H₂⁺ in a hard spheroid

Let r₁ and r₂ be the distances from z = −0.5 and z = 0.5 on the axis. An electron is kept to r₁ + r₂ < 2, with ψ = 0 on the boundary and H = −½∇² − 1/r₁ − 1/r₂, in atomic units. Enclose E, the lowest level with L_z = 0, in the 3D continuum.

Bounds are rounded outwards (lower ones down, upper ones up), as are the least and greatest ratios before they are added. Gaps come from the printed numbers.

Removing the wall and merging the charges gives E ≥ −2.

With ξ, η = (r₁ ± r₂) and ψ = f(ξ)g(η), 2r₁r₂(H − ε)ψ/ψ = α(ξ) + β(η), where
  αf = (1 − ξ²)f″ − 2ξf′ − (½εξ² + 2ξ)f,
  βg = (η² − 1)g″ + 2ηg′ + ½εη²g.
For positive f and g that vanish at the wall, min α + min β ≥ 0 proves E ≥ ε, and max α + max β ≤ 0 proves E ≤ ε, since (H − ε)ψ/ψ then has one sign (Barta). Put ξ = 1 + t in f and η = 1 − 2t in g, with derivatives in t from now on. When a quotient's numerator and denominator are expanded in t^j(1 − t)^(n − j), it is a weighted mean of the ratios of their coefficients.

At ε = 2:
  αf = −(2t + t²)f″ − (2 + 2t)f′ − (3 + 4t + t²)f, and a finite α needs f″(1) = −(4/3)f′(1),
  f = (1 − t)(35 − 13t − 2t² + t³) = 35 − 48t + 11t² + 3t³ − t⁴,
  α = (−9 + 3t + 7t² − 2t³ − 2t⁴ − t⁵)/(35 − 13t − 2t² + t³),
  with ratios −9/35 ≈ −0.257, −42/162 ≈ −0.259, −71/296 ≈ −0.240, −53/267 ≈ −0.199, −18/119 ≈ −0.151, −4/21 ≈ −0.190.
  βg = −(t − t²)g″ − (1 − 2t)g′ + (1 − 4t + 4t²)g,
  g = 5 + 3t − 2t² − 2t³ + t⁴,
  β = (2 − 3t + 12t² − 22t³ + 21t⁴ − 12t⁵ + 4t⁶)/(5 + 3t − 2t² − 2t³ + t⁴),
  with ratios 2/5 ≈ 0.400, 9/33 ≈ 0.273, 27/88 ≈ 0.307, 36/120 ≈ 0.300, 27/88 ≈ 0.307, 9/33 ≈ 0.273, 2/5 ≈ 0.400.
Since −0.26 + 0.27 > 0, E ≥ 2.

At ε = 2.2:
  αf = −(2t + t²)f″ − (2 + 2t)f′ − (3.1 + 4.2t + 1.1t²)f,
  f = (1 − t)(25 − 9t − 2t² + t³) = 25 − 34t + 7t² + 3t³ − t⁴,
  α = (−9.5 + 2.9t + ½t² − 4.8t³ − 2t⁴ − 1.1t⁵)/(25 − 9t − 2t² + t³),
  with ratios −9.5/25 ≈ −0.3800, −44.6/116 ≈ −0.3845, −82.9/212 ≈ −0.3910, −80.9/191 ≈ −0.4236, −46/85 ≈ −0.5412, −14/15 ≈ −0.9333.
  βg = −(t − t²)g″ − (1 − 2t)g′ + (1.1 − 4.4t + 4.4t²)g,
  g = 8 + 6t − 5t² − 2t³ + t⁴,
  β = (2.8 + 3.4t − 8.7t² + 6.2t³ + 7.9t⁴ − 13.2t⁵ + 4.4t⁶)/(8 + 6t − 5t² − 2t³ + t⁴),
  with ratios 2.8/8 ≈ 0.3500, 20.2/54 ≈ 0.3741, 50.3/145 ≈ 0.3469, 61.4/198 ≈ 0.3101, 50.3/145 ≈ 0.3469, 20.2/54 ≈ 0.3741, 2.8/8 ≈ 0.3500.
Since −0.380 + 0.375 < 0, E ≤ 2.2.

Polynomials fitted to flatten α and β do better, and are checked exactly. Numerical solutions guide the fits and each ε. The ranges are taken at ε ≈ E, and gaps are relative to the rise 4.12 above the free level for charge 2.
degree | range of α | range of β | lower | upper | relative gap | seconds
2 | 0.83 | 0.046 | 1.9 | 3.5 | 0.39 | 0.09
3 | 0.32 | 0.046 | 1.79 | 2.58 | 0.19 | 0.1
4 | 0.020 | 6.1e-4 | 2.105 | 2.141 | 0.0087 | 0.07
6 | 3.8e-5 | 3.9e-6 | 2.120698 | 2.120770 | 1.7e-5 | 0.1
8 | 1.1e-6 | 1.4e-8 | 2.1207286 | 2.1207305 | 4.6e-7 | 0.1
11 | 1.4e-9 | 3.4e-11 | 2.1207295072 | 2.1207295097 | 6.1e-10 | 0.1
α and β approach the separation constants −0.3374 and 0.3374 (uncertified).

Scaling the wall and both foci together:
focus's z | lower | upper
0.35 | 6.76564 | 6.76565
0.45 | 3.11265 | 3.11266
0.5 | 2.12072 | 2.12073
0.7 | 0.25142 | 0.25143